How much do the electrons of Sn¹⁵⁺ repel?

Sn¹⁵⁺ (bromine-like tin) has 35 electrons and a fixed nucleus, with H = Σᵢ(−½∇ᵢ² − 50/rᵢ) + W (continuum, nonrelativistic, atomic units), where W sums 1/rᵢⱼ over 595 pairs. Bound ⟨W⟩ and ⟨Σ1/rᵢ⟩ in an exact ground state, of energy E.

Bounds are rounded outwards (lower ones down, upper ones up). The gap and percentages come from the printed numbers.

The Hartree–Fock determinant [Ar] 3d¹⁰ 4s² 4p⁵ ²P° gives E ≤ −5941. So for any number t, a lower bound L on H + tW gives, in the ground state, t⟨W⟩ ≥ L − E ≥ L + 5941. Smearing the 35 electrons to Gaussians of width s lowers their repulsion, and their difference from a screening charge (charges q shaped like exp(−r²/a²)) has a positive Coulomb energy. Dropping that square gives Onsager's inequality W ≥ Σᵢu(rᵢ) − D, with u(r) = maxₛ[Σq erf(r/√(a² + s²))/r − 1/(√(2π)s)] and D = ΣΣqq′/√(π(a² + a′²)). That leaves independent electrons, whose lowest levels we add up. At t = 0, (q, a) = (1.8, 0.03), (6.1, 0.088), (17, 0.25), (10.1, 0.63) gives D ≤ 1877.10 (the unrounded sum of self-energies near 43.1, 169, 461, 64.6 and cross terms near 133, 137, 32.5, 441, 109, 286). At a few radii, with one term for each Gaussian and the smeared electron's self-energy last, adding the terms as rounded:

r | best s | u(r) | screened charge 50 − ru
0.02 | 0.021 | 50 + 75 + 76 + 18 − 19 = 200 | 46.0
0.05 | 0.030 | 32.6 + 67.5 + 75.2 + 18.0 − 13.3 = 180.0 | 41.0
0.1 | 0.046 | 17.8 + 51.6 + 71.7 + 17.9 − 8.7 = 150.3 | 35.0
0.2 | 0.077 | 9.0 + 30.0 + 61.2 + 17.4 − 5.2 = 112.4 | 27.5
0.5 | 0.18 | 3.60 + 12.19 + 33.26 + 14.53 − 2.22 = 61.36 | 19.3
1 | 0.39 | 1.80 + 6.10 + 16.96 + 9.53 − 1.02 = 33.37 | 16.6
2 | 0.88 | 0.90 + 3.05 + 8.48 + 5.00 − 0.45 = 16.98 | 16.0

Lower bounds on the filled levels of −½∇² − 50/r + u are 1s² −1056.59, 2s² −170.51, 2p⁶ −161.43, 3s² −44.56, 3p⁶ −40.68, 3d¹⁰ −33.31, 4s² −17.08, 4p⁵ −15.61, so E ≥ −4201.29 − 1877.10 ≥ −6079. That gap, 138 or 2.3% of the upper bound's size, gets divided by t, so t can't be small, while a large t distorts the atom.

The ground state's kinetic energy is |E| (virial theorem), so rescaling it gives the sharper 2|E| − t⟨W⟩ ≤ 2√(|E||L|). As |E| − √(|E||L|) grows with |E| here, 5941 may stand for |E|. The table shows both versions.

t | L | ⟨W⟩, plain | ⟨W⟩, rescaled
−1 | −8047 | ≤ 2106 | ≤ 1947
−0.95 | −7936 | ≤ 2100 | ≤ 1949
−0.7 | −7398 | ≤ 2082 | ≤ 1968
−0.5 | −6992 | ≤ 2102 | ≤ 2017
−0.3 | −6609 | ≤ 2227 | ≤ 2168
−0.15 | −6337 | ≤ 2640 | ≤ 2598
0.1 | −5914 | ≥ 270 | ≥ 270
0.2 | −5756 | ≥ 925 | ≥ 932
0.3 | −5605 | ≥ 1120 | ≥ 1136
0.5 | −5324 | ≥ 1234 | ≥ 1267
0.7 | −5083 | ≥ 1225 | ≥ 1273
1 | −4807 | ≥ 1134 | ≥ 1193

At t = −1, the repulsion is gone, and L = −50²(2/2 + 8/8 + 18/18 + 7/32). Hence ⟨W⟩ ≤ 2(5941 − √(5941 × 8047))/(−1) ≤ 1947.

At t = 0.7, with u and D multiplied by 1.7, (q, a) = (2.2, 0.034), (7.4, 0.11), (17, 0.38), (5, 1.7) gives 1.7D ≤ 2176.89 (the unrounded sum of self-energies near 96.5, 338, 516, 9.97 and cross terms near 271, 188, 12.4, 610, 41.7, 93.6) and, per electron, the lower bounds 1s² −978.95, 2s² −118.23, 2p⁶ −105.42, 3s² −12.40, 3p⁶ −8.10, 3d¹⁰ −0.50, 7 at the edge of the continuum −0.01, so H + tW ≥ −2905.35 − 2176.89 ≥ −5083. Hence ⟨W⟩ ≥ 2(5941 − √(5941 × 5083))/0.7 ≥ 1273.

So 1273 ≤ ⟨W⟩ ≤ 1947, around the determinant's 1773. The width is 38% of that value and 4.9 times the energy gap, and rescaling removed 21% of the plain interval. The virial theorem also gives 50⟨Σ1/rᵢ⟩ = ⟨W⟩ + 2|E|, so ⟨Σ1/rᵢ⟩ is between (1273 + 11882)/50 ≥ 263 and (1947 + 12158)/50 ≤ 283. The determinant has 2 × 49.5 + 2 × 11.3 + 6 × 11.3 + 2 × 4.1 + 6 × 4.0 + 10 × 3.9 + 2 × 1.8 + 5 × 1.7 ≈ 273, subshell by subshell. The ratio of repulsion to nuclear attraction, ⟨W⟩/(⟨W⟩ + 2|E|), lies between 0.094 and 0.141.